Quantum Max Cut on a 3-regular graph with 10 vertices and 15 edges, with weights

On 10 qubits, hᵢⱼ = (1 − SWAPᵢⱼ)/2 projects on a singlet. Bound the top eigenvalue λ of Σ w hᵢⱼ over the 15 edges:
w = 2 on 1–2, 1–10, 3–7, 4–5, 5–9, 7–8
w = 1 on 1–6, 2–3, 2–4, 3–4, 5–6, 6–7, 8–9, 8–10, 9–10

Bounds are rounded outwards (lower ones down, upper ones up). Percentages come from the printed bounds, and the share of λ that the matching achieves is rounded down.

Any state's score bounds λ from below. A maximum cut, {1,3,4,6,8,9} | {2,5,7,10}, misses 1–6, 3–4, 8–9, and scores 18/2 as a product state. Singlets on the matching 1–10, 2–3, 5–9, 7–8 leave 1/4 on the other edges, and score 7 + 14/4 = 10.5.

From above, a star of d edges has Σh ≤ (d+1)/2, so the positive parts of 2⟨h⟩ − 1 form a fractional matching. Its dual, yᵢ + yⱼ ≥ w with y = 3/2 on {1,5,7} and 1/2 on {2,3,4,8,9,10} (0 elsewhere), gives λ ≤ (21 + 7.5)/2 = 14.25.

Squares of Hermitian operators are nonnegative, and expand by h² = h and {hᵢⱼ, hᵢₖ} = (hᵢⱼ + hᵢₖ − hⱼₖ)/2. Images are under the 12 symmetries generated by (3 4)(5 7)(8 9), (1 7 5)(2 3 4)(8 9 10) and (1 7 5)(2 8 4 10 3 9).
  (5 − 3(h₁,₂ + h₁,₁₀) − h₁,₆)² = 25 − 15(h₁,₂ + h₁,₁₀) − 6h₁,₆ − 1.5(h₂,₆ + h₆,₁₀) − 4.5h₂,₁₀, weight 4, 3 images
  (7 − 4(h₁,₂ + h₁,₁₀) − 2h₁,₆)² = 49 − 28(h₁,₂ + h₁,₁₀) − 16h₁,₆ − 4(h₂,₆ + h₆,₁₀) − 8h₂,₁₀, weight 3, 3 images
  (3 − 2(h₂,₃ + h₂,₄ + h₃,₄))² = 9 − 6(h₂,₃ + h₂,₄ + h₃,₄), weight 12, 2 images
The weighted sum is ≥ 0, with constant 3×4×25 + 3×3×49 + 2×12×9 = 957. Dropping non-edges, each coefficient of −h should reach 72w:
  1–2, 1–10, 3–7, 4–5, 5–9, 7–8: 4×15 + 3×28 = 144
  1–6, 5–6, 6–7: 4×6 + 3×16 = 72
  2–3, 2–4, 3–4, 8–9, 8–10, 9–10: 12×6 = 72
So λ ≤ 957/72 < 13.2917.

Diagonalization certifies 12.2667 ≤ λ ≤ 12.2668. Measured from the lower end, the stars are 16% off and these squares 8.4%. At level k of a hierarchy, a semidefinite program finds the best sum of squares of degree-k polynomials in Paulis or swaps:
  Pauli level 1 (8 moments): λ ≤ 16.9473, 38% off
  swap level 1 (76 moments): λ ≤ 12.7658, 4.1% off
  Pauli level 2 (76 moments): λ ≤ 12.5642, 2.4% off
  swap level 1 plus products of two edges (238 moments, 0.1 s): λ ≤ 12.3033, 0.30% off

Uncertified ⟨h⟩ at swap level 1 (in brackets, one of several top eigenstates, symmetrized), for one edge of each symmetry class: 0.71 (0.73) on 1–2, 0.46 (0.37) on 1–6, 0.48 (0.40) on 2–3. The relaxation puts 12.156 on the 36 pairs within {1…5,7,8,9,10}, where a total spin ≥ 1/2 allows (9 − 1)(9 + 3)/8 = 12. That constraint alone gives 12.6931, closing 15% of the gap.

Total spin 5 scores 0. For each lower total spin S, the top eigenvalue, and its bound from swap level 1 with ⟨hS²⟩ = S(S+1)⟨h⟩ imposed:
  S = 4, irrep [9,1], dimension 10 − 1 = 9: x/2 ≈ 3.914, where x² − 10x + 17 = 0; bound 4.248
  S = 3, irrep [8,2], dimension 45 − 10 = 35: 7.630; bound 8.292
  S = 2, irrep [7,3], dimension 120 − 45 = 75: 11.142; bound 11.277
  S = 1, irrep [6,4], dimension 210 − 120 = 90: 12.267; bound 12.520
  S = 0, irrep [5,5], dimension 252 − 210 = 42: 12.154; bound 12.570
Only S = 0 and 1 have bounds reaching λ.

By the printed squares alone, the matching achieves 10.5/13.2917 ≥ 78.9% of λ.